Freezing one spin at a time: a lower bound for a C₁₂H₁₀ dianion with one square and one hexagon in the Hubbard model

The neutral parent is C₁₂H₁₀, with the SMILES C=CC1=C(C=C)c2ccccc21. Its 12 carbons, numbered in that order, have one π orbital each, and the 13 bonds are 1–2–3–4–5–6, 7–8–9–10–11–12, 3–12, 4–7 and 7–12. The Hamiltonian is H = −t Σ hᵢⱼ + U Σ nᵢ↑nᵢ↓, where hᵢⱼ = Σσ (c†ᵢσ cⱼσ + h.c.) hops along a bond. Here t = 1 and U = 2, so energies are in units of t.

We bound E₀, the lowest energy of this finite lattice model with 14 π electrons, from below using only 12×12 matrices.

Bounds are rounded outwards (lower ones down, upper ones up), unless marked “about”. Gaps and percentages come from the printed numbers.

The Hückel levels are ±2.508, ±1.680, ±1.362, ±1 (twice) and ±0.174, so 14 free electrons close a shell below a gap of 0.826. Minimizing the one-body part and the interaction separately gives about −11.10. From above, the best determinant found gives −6.872 and a Lanczos vector of spin 0 over 627,264 determinants gives E₀ ≤ −7.608, a correlation energy of 0.736.

Every multiplet has a state with seven electrons of each spin. Write H = H↑ + H↓, where H↑ has the up spins' one-body terms and half of the interaction. The down electrons don't move in H↑ (a Falicov–Kimball model), so its minimum is found by freezing them on seven atoms, raising those by 1, and filling the lowest seven levels. H↓ has the same minimum. There are 792 patterns, in 396 symmetry classes, and all were bounded in interval arithmetic in 0.03 s. These are the lowest eight and the highest two. A bond is cut if just one of its ends holds a frozen electron.

frozen on | equivalent patterns | bonds cut | moving electrons there | energy ≥
{2, 5, 7, 8, 9, 10, 12} | 2 | 8 | 3.12 | −4.1237
{2, 5, 7, 8, 9, 11, 12} | 2 | 8 | 3.13 | −4.1223
{2, 5, 7, 8, 9, 10, 11} | 2 | 7 | 3.16 | −4.1132
{2, 3, 5, 7, 8, 10, 12} | 2 | 9 | 3.14 | −4.0661
{2, 3, 5, 7, 8, 9, 11} | 2 | 10 | 3.17 | −4.0563
{2, 4, 5, 7, 8, 10, 12} | 2 | 9 | 3.15 | −4.0562
{2, 4, 5, 7, 8, 9, 11} | 2 | 8 | 3.16 | −4.0561
{2, 3, 5, 7, 9, 10, 11} | 2 | 10 | 3.16 | −4.0546
{1, 3, 4, 6, 7, 8, 9} | 2 | 7 | 3.55 | −3.5836
{1, 2, 3, 4, 6, 7, 12} | 2 | 4 | 3.57 | −3.5662

With {2, 5, 7, 8, 9, 10, 12} frozen, the filled levels are −2.046, −1.104, −0.864, −0.486, −0.346, 0.315 and 0.407, and the next is 1.681. Before rounding, the filled levels add up to the table's first energy, so E₀ ≥ 2×(−4.1237) = −8.2474. That closes 82% of the distance from −11.10 to the upper bound and leaves 87% of the correlation energy.

Nothing yet makes the frozen and the moving electrons share one density, as the two spins do at Sᶻ = 0 in any multiplet. Adding Σ wᵢ(nᵢ↑ − nᵢ↓) to H↑ and subtracting it from H↓ leaves H unchanged, and keeps the halves mirror images. A moving electron now pays wᵢ and a frozen one −wᵢ. The table gives mean densities per spin and atom for the pattern above, each rounded on its own, and tuned values of w, with w₁ = 0.

equivalent atoms | frozen | moving | trial state | w
1, 6 | 0 | 0.82 | 0.61 | 0
2, 5 | 1 | 0.35 | 0.55 | −0.11
3, 4 | 0 | 0.76 | 0.65 | −0.02
7, 12 | 1 | 0.49 | 0.58 | −0.07
8, 11 | 1/2 | 0.59 | 0.55 | −0.08
9, 10 | 1 | 0.49 | 0.56 | −0.07

lowest patterns now | bonds cut | filled levels' sum ≥ | Σw over the pattern | energy ≥
{2, 3, 5, 7, 8, 10, 12} | 9 | −4.4149 | −0.53 | −3.8849
{2, 5, 7, 8, 9, 10, 12} | 8 | −4.4637 | −0.58 | −3.8837
{2, 3, 6, 7, 9, 10, 11} | 9 | −4.3032 | −0.42 | −3.8832
{1, 4, 5, 7, 8, 10, 12} | 8 | −4.3027 | −0.42 | −3.8827
{1, 2, 3, 4, 6, 8, 11} | 8 | −4.1906 | −0.31 | −3.8806
{1, 3, 5, 6, 7, 8, 10} | 10 | −4.2302 | −0.35 | −3.8802

So E₀ ≥ 2×(−3.8849) = −7.7698, and the gap shrinks by 75%, to 22% of the correlation energy. For other U and electron numbers N the same steps give:

U | N | a lowest pattern at w = 0 | bonds cut | E₀ ≥ | with tuned w | E₀ ≤ (determinant)
−4 | 14 | {1, 3, 4, 6, 7, 9, 11} | 11 | −35.888 | −35.659 | −33.476
0.5 | 14 | {2, 5, 7, 8, 9, 10, 11} | 7 | −13.267 | −13.106 | −13.038
4 | 14 | {2, 5, 7, 8, 9, 10, 12} | 8 | −2.448 | −1.908 | 0.418
8 | 14 | {2, 3, 4, 7, 8, 10, 12} | 6 | 7.312 | 7.782 | 10.819
16 | 14 | {3, 4, 7, 8, 9, 10, 12} | 4 | 24.035 | 24.806 | 27.599
2 | 12 | {1, 3, 5, 7, 9, 11} | 13 | −11.055 | −11.055 | −9.647
2 | 16 | {2, 3, 7, 8, 9, 10, 11, 12} | 3 | −3.821 | −3.570 | −2.624